BC₂¹⁶⁺ as a scalene triangle: a lower bound from the local energy of a combination of Slater functions

An electron moves around these fixed nuclei, with positions (x, y, z) in bohr:
  1: charge 5 at (−0.204, 0.019, 0)
  2: charge 6 at (0.025, 0.18, 0)
  3: charge 6 at (0.094, −0.19, 0)
E is the ground-state energy. In atomic units, without the constant repulsion between the nuclei, H = −∇²/2 + V, where V is the sum over the nuclei of −(charge)/(distance from the nucleus). Write Δ for ∇².
A variational calculation with many Gaussians gives E ≈ −56.690 (computed). The task is to prove a lower bound without a basis set.

Terms that are alike share a coefficient, and are written as sums:
  Σ is over all the nuclei
  Σ_B is over nucleus 2
  Σ_C is over nucleus 3
  Σ_K is over the pair (1, 2), 0.28 apart
  Σ_L is over the pair (1, 3), 0.36 apart
  Σ_M is over the pair (2, 3), 0.38 apart
  Σ_T is over the triple (1, 2, 3)
Inside a sum, a, b and d are the electron's distances from the first, second and third nucleus. So |∇a| = 1 and Δa = 2/a, and c = ∇a·∇b is the cosine of the angle between the directions to the two nuclei. Also r² = x² + y² + z².

For a positive function P, which may have cusps but no kink across a surface, the local energy of φ = P is
  W = Hφ/φ = V − ΔP/(2P).
For any state ψ, integration by parts gives ⟨ψ|H − W|ψ⟩ = ∫|∇ψ − ψ∇φ/φ|²/2 ≥ 0, so E ≥ inf W (Barta's inequality). If P is a linear combination of fixed functions, W ≥ a given bound is one linear constraint on the coefficients for each point, so the best bound comes from linear programs, and needs no integrals. Only a few constraints are active. Adding a multiple of f to P changes W at the rate ((V − W)f − Δf/2)/P. The sum of these rates, weighted by the active constraints' Lagrange multipliers, is the rate at which the best bound starts to change, so it gives the coefficient's sign. The exception is an f that outgrows P far away, as a negative coefficient would then make P negative. Limits are for ε → 0⁺. Where W diverges, the constraint is that its leading coefficient is not negative, and the rates are those of that coefficient. The rates use the printed coefficients. Multipliers and optimized values are only computed. The multipliers add up to 1, apart from those where W diverges, and negligible ones are left out. “Proved” means that P > 0 and W ≥ the bound were verified for all configurations by interval arithmetic on boxes, with 1/r as a coordinate far away, and with each pole bounded through its coefficient. Proved bounds are rounded down, and the gaps and their percentages come from the bounds and E as printed.

Far away, W tends to −k²/2 if P falls off as exp(−kr), so the bound can only approach E if k ≤ √(−2E) ≈ 10.6. Start with equal orbitals on all the nuclei, P = Σ(exp(−9.4a)). At a nucleus, W has a pole with coefficient 9.4/P minus the charge. For one nucleus of each kind:
  nucleus 1: P ≈ 1.105, coefficient 3.507
  nucleus 2: P ≈ 1.101, coefficient 2.538
  nucleus 3: P ≈ 1.062, coefficient 2.851
No pole is negative, and E ≥ −83 is proved, which leaves a gap of 26 to the computed E. W is lowest at (−0.01, −0.01, 0), 0.19 from nucleus 2, which is constraint (1).

Each new term comes from a scan of simple ones, with exponents and constants sized from the variational calculation. Every candidate in turn is added, with all the coefficients roughly optimized, and is set aside if that fails or makes them very large. One of the rest is picked by how close its bound comes to the computed E, with a penalty for a long formula. The other candidates shown are sampled afterwards, favouring those that gain, but leaving out any that beat it or nearly tie. Pairs of the candidates shown are tried too, though some may be skipped. A pair is kept only if it looks clearly better than those tried that include the term picked and have no tiny coefficient. The search also tries dropping a term that it added earlier. These tries are reported only when they are adopted.

Round 1. About 120 candidates are tried for a term βf, including these:
  f = Σ_T(exp(−3.2a − 3.2b − 3.2d)).
  f = Σ_L((a − b) exp(−9.4a)), Δf = Σ_L((2/a − 18.8(a − b)/a − 2/b + 18.8(c − 1) + 88.36(a − b)) exp(−9.4a)).
  f = Σ_L(ab exp(−7.5a − 7.5b)), Δf = Σ_L((2a/b + 2b/a − 15a(2 + c) − 15b(2 + c) + 2c + 112.5ab(1 + c)) exp(−7.5a − 7.5b)).
  f = Σ_L((a − b)² exp(−4.7a − 4.7b)), Δf = Σ_L((4(a − b)/a − 9.4(a − b)²/a − 4(a − b)/b − 9.4(a − b)²/b + 4(1 − c) + 44.18(1 + c)(a − b)²) exp(−4.7a − 4.7b)).
With all the coefficients optimized again:
  f | rate at (1) | best β | bound
  Σ_T(exp(−3.2a − 3.2b − 3.2d)) | 14 | 6.1 | −63.1
  Σ_L((a − b) exp(−9.4a)) | 5.1 | 1.5 | −76.4
  Σ_L(ab exp(−7.5a − 7.5b)) | 0.19 | 120 | −74.0
  Σ_L((a − b)² exp(−4.7a − 4.7b)) | −1.0 | −13 | −76.1
Keep Σ_T(exp(−3.2a − 3.2b − 3.2d)), so that P = Σ(exp(−9.4a)) + β Σ_T(exp(−3.2a − 3.2b − 3.2d)).
With β = 6, E ≥ −63.2 is proved, which leaves a gap of 6.5.
At the optimum, the active constraint is:
  (1) (−0.08, 0.2, 0), 0.11 from nucleus 2: multiplier 1

Round 2. About 110 candidates are tried for a term γf, including these:
  f = Σ_K(exp(−9.4a)/(0.5 + b)), Δf = Σ_K((−18.8/(a(0.5 + b)) + 88.36/(0.5 + b) − 2/(b(0.5 + b)²) + 18.8c/(0.5 + b)² + 2/(0.5 + b)³) exp(−9.4a)).
  f = Σ_M((a − b)² exp(−4.7a − 4.7b)), Δf = Σ_M((4(a − b)/a − 9.4(a − b)²/a − 4(a − b)/b − 9.4(a − b)²/b + 4(1 − c) + 44.18(1 + c)(a − b)²) exp(−4.7a − 4.7b)).
  f = Σ_L(exp(−7.5a − 7.5b)), Δf = Σ_L((−15/a − 15/b + 112.5(1 + c)) exp(−7.5a − 7.5b)).
  f = Σ_K((a + b)² exp(−4.7a − 4.7b)), Δf = Σ_K((4(a + b)/a − 9.4(a + b)²/a + 4(a + b)/b − 9.4(a + b)²/b + 4(1 + c) − 37.6(1 + c)(a + b) + 44.18(1 + c)(a + b)²) exp(−4.7a − 4.7b)). It outgrows P far away, so γ ≥ 0.
  f = Σ_L(exp(−9.4a)/(0.2 + b)), Δf = Σ_L((−18.8/(a(0.2 + b)) + 88.36/(0.2 + b) − 2/(b(0.2 + b)²) + 18.8c/(0.2 + b)² + 2/(0.2 + b)³) exp(−9.4a)).
  f = Σ_K(exp(−4.7a − 4.7b)), Δf = Σ_K((−9.4/a − 9.4/b + 44.18(1 + c)) exp(−4.7a − 4.7b)).
With all the coefficients optimized again:
  f | rate at (1) | best γ | bound
  Σ_K(exp(−9.4a)/(0.5 + b)) | −2.5 | −0.33 | −62.4
  Σ_M((a − b)² exp(−4.7a − 4.7b)) | 0.21 | 12 | −61.7
  Σ_L(exp(−7.5a − 7.5b)) | −0.48 | −1.7 | −62.3
  Σ_K((a + b)² exp(−4.7a − 4.7b)) | −0.87 | no gain (meaning under about 1% of what is left to gain)
  Σ_L(exp(−9.4a)/(0.2 + b)) | −7.3 | −0.27 | −61.3
  Σ_K(exp(−4.7a − 4.7b)) | 4.6 | 0.60 | −60.7
Keep Σ_K(exp(−4.7a − 4.7b)), so that P = Σ(exp(−9.4a)) + β Σ_T(exp(−3.2a − 3.2b − 3.2d)) + γ Σ_K(exp(−4.7a − 4.7b)).
With γ = 0.6 and β = 5, E ≥ −60.8 is proved, which leaves a gap of 4.1.
At the optimum, the active constraints are:
  (1) (0.14, 0.12, 0), 0.13 from nucleus 2: multiplier 0.77
  (2) (−0.08, 0.23, 0), 0.12 from nucleus 2: multiplier 0.23

Round 3. About 110 candidates are tried for a term δf, including these:
  f = Σ_C(a² exp(−15a)), Δf = Σ_C((6 − 90a + 225a²) exp(−15a)).
  f = Σ_M(exp(−7.52a − 1.88b)), Δf = Σ_M((−15.04/a − 3.76/b + 3.5344(17 + 8c)) exp(−7.52a − 1.88b)).
  f = Σ_L((b − a) exp(−9.4b)), Δf = Σ_L((−2/a + 2/b − 18.8(b − a)/b + 18.8(c − 1) + 88.36(b − a)) exp(−9.4b)).
  f = Σ_L(exp(−7.52a − 1.88b)), Δf = Σ_L((−15.04/a − 3.76/b + 3.5344(17 + 8c)) exp(−7.52a − 1.88b)).
  f = Σ_L(exp(−9.4a)/(0.5 + b)), Δf = Σ_L((−18.8/(a(0.5 + b)) + 88.36/(0.5 + b) − 2/(b(0.5 + b)²) + 18.8c/(0.5 + b)² + 2/(0.5 + b)³) exp(−9.4a)).
  f = Σ_C(a exp(−9.4a)), Δf = Σ_C((2/a − 37.6 + 88.36a) exp(−9.4a)). It outgrows P far away, so δ ≥ 0.
With all the coefficients optimized again:
  f | rates at (1), (2) | weighted sum | best δ | bound
  Σ_C(a² exp(−15a)) | −0.020, −0.013 | −0.018 | −2.9 | −60.6
  Σ_M(exp(−7.52a − 1.88b)) | 5.0, 0.69 | 4.0 | 0.61 | −60.1
  Σ_L((b − a) exp(−9.4b)) | 0.42, −0.067 | 0.31 | 0.59 | −60.5
  Σ_L(exp(−7.52a − 1.88b)) | −1.3, −2.1 | −1.5 | −0.60 | −60.0
  Σ_L(exp(−9.4a)/(0.5 + b)) | −2.0, −4.0 | −2.5 | −0.41 | −59.8
  Σ_C(a exp(−9.4a)) | −0.26, −0.22 | −0.25 | no gain
Keep Σ_L(exp(−9.4a)/(0.5 + b)), so that P = Σ(exp(−9.4a)) + β Σ_T(exp(−3.2a − 3.2b − 3.2d)) + γ Σ_K(exp(−4.7a − 4.7b)) + δ Σ_L(exp(−9.4a)/(0.5 + b)).
With δ = −0.4, γ = 0.44 and β = 5.6, E ≥ −59.9 is proved, which leaves a gap of 3.2.
At the optimum, the active constraints are:
  (1) (0.17, 0.13, 0), 0.15 from nucleus 2: multiplier 0.7
  (2) (−0.1, 0.24, 0), 0.14 from nucleus 2: multiplier 0.22
  (3) (−0.2, −0.06, 0), 0.079 from nucleus 1: multiplier 0.08

Round 4. So far k = 9.4. Try other values in P = Σ(exp(−ka)) + β Σ_T(exp(−ka/3 − kb/3 − kd/3)) + γ Σ_K(exp(−0.5ka − 0.5kb)) + δ Σ_L(exp(−ka)/(0.5 + b)), with k/3 rounded up to two digits, optimizing the coefficients for each:
  k = 7.6: −69.5
  k = 8.5: −61.6
  k = 9.2: −59.6
  k = 9.4: −59.8
  k = 10: −61.7
Keep k = 9.2, so that P = Σ(exp(−9.2a)) + β Σ_T(exp(−3.1a − 3.1b − 3.1d)) + γ Σ_K(exp(−4.6a − 4.6b)) + δ Σ_L(exp(−9.2a)/(0.5 + b)).
With δ = −0.38, γ = 0.4 and β = 5, E ≥ −59.7 is proved, which leaves a gap of 3.0.
At the optimum, the active constraints are:
  (1) (0.13, 0.12, 0), 0.12 from nucleus 2: multiplier 0.69
  (2) (−0.09, 0.21, 0), 0.12 from nucleus 2: multiplier 0.2
  (3) (−0.18, −0.06, 0), 0.083 from nucleus 1: multiplier 0.11

Round 5. About 110 candidates are tried for a term ηf, including these:
  f = Σ_B(a exp(−15a)), Δf = Σ_B((2/a − 60 + 225a) exp(−15a)).
  f = Σ_C(a exp(−9.2a)), Δf = Σ_C((2/a − 36.8 + 84.64a) exp(−9.2a)). It outgrows P far away, so η ≥ 0.
  f = Σ_L(exp(−9.2a − 4.6b)), Δf = Σ_L((−18.4/a − 9.2/b + 21.16(5 + 4c)) exp(−9.2a − 4.6b)).
  f = Σ_L((a − b) exp(−9.2a)), Δf = Σ_L((2/a − 18.4(a − b)/a − 2/b + 18.4(c − 1) + 84.64(a − b)) exp(−9.2a)).
  f = Σ_K(ab exp(−7.5a − 7.5b)), Δf = Σ_K((2a/b + 2b/a − 15a(2 + c) − 15b(2 + c) + 2c + 112.5ab(1 + c)) exp(−7.5a − 7.5b)).
  f = Σ_L((a² − b²) exp(−15a)), Δf = Σ_L((−90a + 30b²/a + 225a² − 225b² + 60bc) exp(−15a)).
  f = Σ_L(ab exp(−4.6a − 4.6b)), Δf = Σ_L((2a/b + 2b/a − 9.2a(2 + c) − 9.2b(2 + c) + 2c + 42.32ab(1 + c)) exp(−4.6a − 4.6b)). It outgrows P far away, so η ≥ 0.
With all the coefficients optimized again:
  f | rates at (1), (2), (3) | weighted sum | best η | bound
  Σ_B(a exp(−15a)) | 0.96, 0.88, −0.19 | 0.82 | 0.60 | −59.15
  Σ_C(a exp(−9.2a)) | −0.34, −0.26, −0.60 | −0.35 | no gain
  Σ_L(exp(−9.2a − 4.6b)) | −0.56, −0.93, 7.3 | 0.23 | 0.44 | −59.54
  Σ_L((a − b) exp(−9.2a)) | 0.20, 1.1, 0.046 | 0.36 | no gain
  Σ_K(ab exp(−7.5a − 7.5b)) | 0.018, 0.040, −0.017 | 0.019 | 9.3 | −59.48
  Σ_L((a² − b²) exp(−15a)) | 0.027, 0.36, 1.8 | 0.29 | 0.33 | −59.52
  Σ_L(ab exp(−4.6a − 4.6b)) | −0.049, −0.055, −0.36 | −0.084 | no gain
Keep Σ_B(a exp(−15a)), so that P = Σ(exp(−9.2a)) + β Σ_T(exp(−3.1a − 3.1b − 3.1d)) + γ Σ_K(exp(−4.6a − 4.6b)) + δ Σ_L(exp(−9.2a)/(0.5 + b)) + η Σ_B(a exp(−15a)).
With η = 0.6, δ = −0.35, γ = 0.45 and β = 5.1, E ≥ −59.2 is proved, which leaves a gap of 2.5.

So far, P = Σ(exp(−9.2a)) + 5.1 Σ_T(exp(−3.1a − 3.1b − 3.1d)) + 0.45 Σ_K(exp(−4.6a − 4.6b)) − 0.35 Σ_L(exp(−9.2a)/(0.5 + b)) + 0.6 Σ_B(a exp(−15a))
gives E ≥ −59.2. The gap is 4.4% of the binding energy, −E.

The search went further. Those steps are left out, as each gained little or was not proved, but they did lead to a better bound. The best one proved is E ≥ −58.67, which leaves a gap of 2.0, and comes from
  P = Σ(exp(−9.2a)) + 5.1 Σ_T(exp(−3.1a − 3.1b − 3.1d)) + 0.5 Σ_K(exp(−4.6a − 4.6b)) − 0.36 Σ_L(exp(−9.2a)/(0.5 + b)) + 0.6 Σ_B(a exp(−15a)) − 16z² exp(−15√(0.03 + r²)) − 0.08 Σ_C(exp(−9.2a)/(0.5 + a)).